Casimir inequalities for the spin-(½, 1, ½) Heisenberg diamond chain with bonds between its nodes

Each cell n ∈ ℤ has spins aₙ, bₙ and cₙ of lengths ½, 1 and ½ (ħ = 1), and

H = Σₙ [−2 (aₙ·bₙ + aₙ·cₙ + bₙ·aₙ₊₁ + cₙ·aₙ₊₁) + 4 bₙ·cₙ + aₙ·aₙ₊₁].

Bound the ground-state energy per cell, e, in exact rationals by adding angular momenta.

Averaged over n, let x = ⟨aₙ·bₙ + bₙ·aₙ₊₁⟩/2, y = ⟨aₙ·cₙ + cₙ·aₙ₊₁⟩/2, z = ⟨bₙ·cₙ⟩ and u = ⟨aₙ·aₙ₊₁⟩, so that e = −4x − 4y + 4z + u. A block here is two groups of spins, with one coupling inside each and one between them. The pairs in a group of total length A add up to [A(A + 1) − Σs(s + 1)]/2, and groups of lengths A ≥ B have a scalar product in [−B(A + 1), AB]. A block's lowest level, averaged over its images under the lattice's symmetries, is a linear inequality on the means, and a linear program combines these.

Single bonds give x ≤ 1/2, y ≤ 1/4, z ≥ −1 and u ≥ −3/4, so e ≥ −2 − 1 − 4 − 3/4 = −31/4 = −7.75.

Blocks of three spins:
- With b₁ + c₁ of length ½ or 3/2, −3 a₁·(b₁ + c₁) + b₁·c₁ is at least −3/4 − 1 = −7/4 or −9/4 + 1/2 = −7/4, so −3x − 3y + z ≥ −7/4 (the last optimum had −13/4).
- With a₁ + a₂ of length 0 or 1, −b₁·(a₁ + a₂) + a₁·a₂ is at least 0 − 3/4 = −3/4 or −1 + 1/4 = −3/4, so −2x + u ≥ −3/4 (was −7/4).
- With a₁ + a₂ of length 0 or 1, −2 c₁·(a₁ + a₂) + a₁·a₂ is at least 0 − 3/4 = −3/4 or −1 + 1/4 = −3/4, so −4y + u ≥ −3/4 (was −7/4).
Then e = (8/9)(−3x − 3y + z) + (2/3)(−2x + u) + (1/3)(−4y + u) + (28/9)z ≥ −14/9 − 1/2 − 1/4 − 28/9 = −65/12 ≈ −5.4167. An optimal point is x = 1/6, y = 1/12, z = −1, u = −5/12.

Blocks of four spins:
- With a₁ + a₂ and b₁ + c₁ of lengths (0, ½), (0, 3/2), (1, ½) or (1, 3/2), −6 (a₁ + a₂)·(b₁ + c₁) + 3 a₁·a₂ + 4 b₁·c₁ is at least 0 − 9/4 − 4 = −25/4, 0 − 9/4 + 2 = −1/4, −3 + 3/4 − 4 = −25/4 or −9 + 3/4 + 2 = −25/4, so −12x − 12y + 4z + 3u ≥ −25/4 (was −33/4).
Then e = (1/3)(−12x − 12y + 4z + 3u) + (8/3)z ≥ −25/12 − 8/3 = −19/4 = −4.75. An optimal point is x = 0, y = 1/16, z = −1, u = −1/2.

From above, take products of blocks in which two groups at full length are coupled to their least total spin. The projection theorem gives the moments, and a bond between blocks has their product. Periods of 1, 2 and 3 cells were searched.
- Single spins, repeated every cell: point a₁, b₁ up and c₁ down. Then x = 1/2, y = −1/4, z = −1/2 and u = 1/4, so e ≤ −11/4 = −2.75.
- Pairs, repeated every cell: couple b₁ with c₁ to total spin ½, pointing up, so that ⟨b₁·c₁⟩ = −1, ⟨bᶻ₁⟩ = 2/3 and ⟨cᶻ₁⟩ = −1/6; point a₁ up. Then x = 1/3, y = −1/12, z = −1 and u = 1/4, so e ≤ −19/4 = −4.75.

The bounds meet: e = −19/4 exactly, and the last trial state is a ground state. Every ground state has z = −1 and −12x − 12y + 4z + 3u = −25/4.

With coupling J on the u bonds, e = −4x − 4y + 4z + Ju. Other blocks then matter too:
- a₂·(a₁ + a₃) ≥ −½×(1 + 1), so u ≥ −1/2.

J | optimal x, y, z, u | e ≥
0 to 1 | 0, 1/4, −1, 1/4 | −5 + (1/4)J
1 to 16 | 0, 1/16, −1, −1/2 | −17/4 − (1/2)J

The trial state that gave −19/4 now has energy −5 + (1/4)J, so it is a ground state for 0 ≤ J ≤ 1.